Three qubits, and two modes with longitudinal and transverse coupling

With Pauli matrices X, Y, Z and untruncated oscillators a and b, in units of a's quantum,
H = a†a + 1.5b†b + 0.3(Z₁ + Z₂ + Z₃)(a + a†) + 0.3(X₁ − X₂ + X₃)(b + b†).
Bound the ground energy E from below, by sums of squares and by constraints on the ground state's moments.

Bounds are rounded outwards (lower ones down, upper ones up). Gaps and percentages come from the printed numbers, unless stated otherwise.

H is real and commutes with X₁X₂X₃(−1)^(a†a), Z₁Z₂Z₃(−1)^(b†b) and the relabelling (3 → 1, 1 → 3). A Ritz state with up to 10 quanta gives E ≤ −0.95638, which is S ≈ 0.956 below the uncoupled level at 0. Dropping the squares A†A with A = 0.3(Z₁ + Z₂ + Z₃) + a and 1.5A†A with A = 0.2(X₁ − X₂ + X₃) + b leaves −0.45 + 0.12(X₁X₂ − X₁X₃ + X₂X₃) − 0.18(Z₁Z₂ + Z₁Z₃ + Z₂Z₃), so E ≥ −1.0675, a gap of 0.12 S.

Any other squares A†A may be dropped too, if what remains acts on the qubits alone. Letting A combine a, a†, b, b† and qubit operators of the same symmetry gives −1.0075, closing 54% of that gap. Further terms in A, the best pair first, with the runners-up in brackets:
iY₁Y₂Y₃b and iY₁Y₂Y₃b†: −0.9844, 75% closed (in their place, the pair with iY₁Y₂Y₃a would reach about −0.9844 and that with iX₁Y₂X₃b −0.9875).
iY₂b and iY₂b†: −0.9766, 82% closed (in their place, the pair with Y₁Y₃a would reach about −0.9781 and that with iY₂a −0.9783).
(i(Y₁b + Y₃b)) and (i(Y₁b† + Y₃b†)): −0.9667, 91% closed (in their place, the pair with (X₁Z₃b + Z₁X₃b) would reach about −0.9739 and that with Y₁Y₃a −0.9750).
Y₁Y₃a and Y₁Y₃a†: −0.9663, 91% closed (in their place, the pair with X₁X₃a would reach about −0.9665 and that with (X₁Z₃b + Z₁X₃b) −0.9666).

Pruned and rounded, such a certificate is H = R + Σ Qᵢⱼvᵢ†vⱼ, with Q positive semidefinite and given by its lower triangle:
v = (Z₁ + Z₃, Z₂, i(Y₁X₂ + X₂Y₃), Y₁Y₂Z₃ + Z₁Y₂Y₃, Y₁Z₂Y₃, a, a†, iY₂b, iY₁Y₂Y₃b, iY₁Y₂Y₃b†),
Q = [0.102; 0.077, 0.107; 0.045, −0.021, 0.091; −0.023, 0.024, −0.077, 0.102; −0.006, 0.011, −0.002, −0.045, 0.067; 0.289, 0.309, 0.024, 0.015, 0.009, 0.991; 0.011, −0.009, 0.024, −0.015, −0.009, 0, 0.009; 0, 0, 0, 0, 0, 0, 0, 0.001; 0.013, −0.025, −0.047, 0.262, −0.307, −0.014, 0.028, 0, 1.471; −0.013, 0.025, −0.047, 0.038, 0.007, 0.028, −0.014, 0, 0, 0.028].
Expanding reproduces H's terms with oscillators, for example:
Z₁a: 0.289 + 0.011 = 0.3
Z₂a: 0.309 − 0.009 = 0.3
X₁b: 0.262 + 0.038 = 0.3
X₂b: −0.307 + 0.007 = −0.3
a†a: 0.991 + 0.009 = 1
b†b: 0.001 + 1.471 + 0.028 = 1.5
iY₁X₂a: −0.024 + 0.024 = 0
iY₁Z₂b: −0.047 + 0.047 = 0
Y₁Y₂Z₃a: 0.015 − 0.015 = 0
Y₁Z₂Y₃a: 0.009 − 0.009 = 0
What remains is R = −0.801 − 0.204(X₁X₃ + Y₁Y₃ + Z₁Z₃), whose lowest eigenvalue gives E ≥ −1.005. This short version closes 56% of the first gap.

Allowing every A that is linear in the oscillators is the same as minimizing ⟨H⟩ over moments of degree 2 with all ⟨A†A⟩ ≥ 0, and gives −0.9661. An eigenstate also has ⟨[H, O]⟩ = 0, which that optimum violates. Of the most violated cases, these four gain most, with shares from unrounded bounds:
[H, Z₁a] = −0.3 − 0.3(Z₁Z₂ + Z₁Z₃) − Z₁a − 0.6i(Y₁ab + Y₁b†a) has the mean 0.021. Imposed alone, it closes 4.6% of what is left.
[H, Z₂a] = −0.3 − 0.3(Z₁Z₂ + Z₂Z₃) − Z₂a + 0.6i(Y₂ab + Y₂b†a) has the mean 0.021. Imposed alone, it closes 4.2% of what is left.
[H, Z₁Z₂Z₃a] = −0.3(Z₁Z₂ + Z₁Z₃ + Z₂Z₃) − Z₁Z₂Z₃a − 0.6i(Y₁Z₂Z₃ab + Y₁Z₂Z₃b†a − Z₁Y₂Z₃ab − Z₁Y₂Z₃b†a + Z₁Z₂Y₃ab + Z₁Z₂Y₃b†a) has the mean 0.025. Imposed alone, it closes 3.6% of what is left.
[H, X₁b] = −0.3 + 0.3(X₁X₂ − X₁X₃) − 1.5X₁b + 0.6i(Y₁ab + Y₁a†b) has the mean 0.011. Imposed alone, it closes 1.0% of what is left.
A ground state has ⟨O†[H, O]⟩ ≥ 0 as well, since O cannot lower its energy. The cases that limit the fourth moments are
O = a²: ⟨0.6(Z₁a†²a + Z₂a†²a + Z₃a†²a) + 2a†²a²⟩ ≤ 0.
O = ab: ⟨0.3(X₁a†b†a − X₂a†b†a + X₃a†b†a + Z₁a†b†b + Z₂a†b†b + Z₃a†b†b) + 2.5a†b†ab⟩ ≤ 0.
O = b²: ⟨0.6(X₁b†²b − X₂b†²b + X₃b†²b) + 3b†²b²⟩ ≤ 0.

In the table O runs over the products whose commutator fits the degree, and ⟨Oᵢ†[H, Oⱼ]⟩ is a positive matrix. A row keeps the bound from a subset of its constraints if that came out higher.
constraints | moments | lower bound | gap/S | time
degree 2: squares | 80 | −0.9661 | 0.010 | 30 ms
and [H, O] | 80 | −0.9651 | 0.0091 | 30 ms
and O†[H, O] | 80 | −0.9651 | 0.0091 | 0.1 s
degree 4: squares alone | 361 | −0.9661 | 0.010 | 0.8 s
and O†[H, O] for O = a², ab, b² | 361 | −0.95696 | 6.1e-4 | 0.6 s
and [H, O] | 361 | −0.95674 | 3.8e-4 | 0.7 s
and O†[H, O] | 361 | −0.95674* | 3.8e-4 | 4 s
*Proved, but the solver was too inaccurate to tell whether these constraints give more.
Squares of degree 4 alone gain nothing, as their quartic terms cannot cancel. The solver's residuals are bounded with the ground state's ‖aᵏψ‖ ≤ 0.9ᵏ and ‖bᵏψ‖ ≤ 0.6ᵏ, which follow from taking those powers for O.

With ⟨H⟩ held below the Ritz bound, the sixth row encloses these moments of the equal mixture of ground states:
moment | first row's optimum (uncertified) | proved
⟨Z₁a⟩ | −0.764 | [−0.771, −0.762]
⟨Z₂a⟩ | −0.764 | [−0.771, −0.762]
⟨X₁b⟩ | −0.248 | [−0.230, −0.223]
⟨X₂b⟩ | 0.248 | [0.223, 0.230]
⟨a²⟩ | 0.687 | [0.685, 0.694]
⟨a†a⟩ | 0.670 | [0.66, 0.68]
⟨b†b⟩ | 0.123 | [0.105, 0.110]